Sum-rule bounds on the Van Vleck susceptibility of BeH₃⁻

BeH₃⁻ is trigonal planar, in the yz plane with one bond along z. It has Be–H = 1.42 Å. Ĥ is the Coulomb Hamiltonian of 6 electrons (2 more are frozen) in 6 orbitals: 2a₁′² 1e′⁴ of Hartree–Fock (RHF) in aug-cc-pVDZ, and the 3 virtual combinations spanning their coupled response to a magnetic field along z. Its rounded integrals define a finite-basis problem, not the continuum one. Energies are in Eh, with totals counted from E(RHF) = −16.343 Eh. The Fock levels are 2a₁′ −0.270 (59% on H), 1e′ −0.162 (59% on H), v₁ 0.332 (100% on Be), v₂ 0.420 and v₃ 0.956. Percentages are uncertified weights of orbitals on sets of like atoms and, below, of vectors in excitations i → a of the RHF determinant (only the largest are listed).

ψ is the lowest of 52 ¹A₁ states (in C₂v). An excited state n, at ω above it, has strength s = |⟨n|L_z|ψ⟩|², with the electrons' angular momentum taken about the centre of nuclear charge. Bound ξ_zz = ½Σs/ω in atomic units, from the sums m_k = Σsωᵏ, which are expectation values in ψ, and a sharp floor under ω. Bounds are rounded outwards. Widths are taken from the printed bounds; other table entries, intermediate steps and diagnostics use unrounded values.

L_z takes ψ into 43 excited ¹A₂ states, as 63% 1e′ → v₁, 16% 2a₁′ → v₃ and 11% 1e′ → v₃. The lowest (98% 1e′ → v₁) has ω ≥ Δ = 0.248. Both ψ and Δ come from an untimed diagonalization, and are then verified. The sums are m₀ = 3.72590, m₁ = 1.56728, m₂ = 0.973492 and m₃ = 0.783549. Putting every ω at Δ gives Unsöld's ξ_zz ≤ ½m₀/Δ = 1.8630/0.248 ≈ 7.52. The mean is a₁ = m₁/m₀ = 0.42064, so by convexity ξ_zz ≥ 1.8630/0.42064 ≈ 4.42. With the variance b₁² = m₂/m₀ − a₁² ≈ 0.08434, the worst case is a 2×2 matrix with elements a₁, b₁ and a* that has one level at Δ. That needs a* = 0.248 + 0.08434/(0.42064 − 0.248) ≈ 0.7365, so ξ_zz ≤ 1.8630/(0.42064 − 0.08434/0.7365) ≈ 6.09. From m₃ the true element is a₂ ≈ 0.7698, and 1.8630/(0.42064 − 0.08434/0.7698) ≈ 5.988 is a lower bound again. In general the sums through m_2k fix k Lanczos steps, and ξ_zz = ½m₀/(a₁ − b₁²/(a₂ − b₂²/…)). As the derivatives of 1/ω alternate in sign, this is too low when cut off after a_k (Gauss), and too high when closed by the a* that puts a pole at Δ (Radau):
k | a_k | b_k | a* | ξ_zz ≥ | ≤ | width/middle
1 | 0.4206 | 0.2904 | 0.7365 | 4.42 | 6.09 | 32%
2 | 0.7698 | 0.09850 | 0.5397 | 5.988 | 6.040 | 0.86%
3 | 0.7117 | 0.3615 | 1.008 | 6.0269 | 6.0357 | 0.15%
4 | 1.478 | 0.6622 | 1.181 | 6.0324 | 6.0348 | 0.040%
5 | 1.449 | 0.3790 | 0.7823 | 6.03420 | 6.03455 | 0.0058%

The 5 steps take 0.3 ms. At k = 2, Gauss puts the rounded strengths 2.823 at 0.256 and 0.903 at 0.934, and Radau 2.673 at 0.248, 0.232 at 0.530 and 0.821 at 0.952. The uncertified spectrum's main lines are 2.66 at 0.248 (98% 1e′ → v₁), 0.520 at 0.895 (96% 1e′ → v₃) and 0.353 at 0.996 (96% 2a₁′ → v₃). Radau's pole at Δ gives 89% of its bound, and the real level 89% of ξ_zz. The upper side has 10% of the unrounded slack.

For comparison, coupled Hartree–Fock with all electrons and all of aug-cc-pVDZ gives ξ_zz = 6.37 (uncertified). Adding the diamagnetic term −¼⟨Σ(x² + y²)⟩ = −8.54742 of all electrons to the last row puts the magnetizability along z, in this space and about this origin, in [−2.514, −2.512].

Changing Be–H from 1.42 Å, with new orbitals:
Be–H | Δ | m₀ | a₁ | b₁ | ξ_zz at k = 1 | at k = 5
1.20 Å | 0.248 | 3.205 | 0.4257 | 0.317 | [3.76, 5.31] | [5.25810, 5.25862]
1.70 Å | 0.247 | 4.505 | 0.4087 | 0.262 | [5.51, 7.35] | [7.28345, 7.28373]
1.90 Å | 0.246 | 5.144 | 0.4003 | 0.247 | [6.42, 8.43] | [8.34249, 8.34284]
2.30 Å | 0.248 | 6.661 | 0.3900 | 0.228 | [8.54, 10.91] | [10.8253, 10.8256]

So ξ_zz rises at each step from 1.20 Å to 2.30 Å.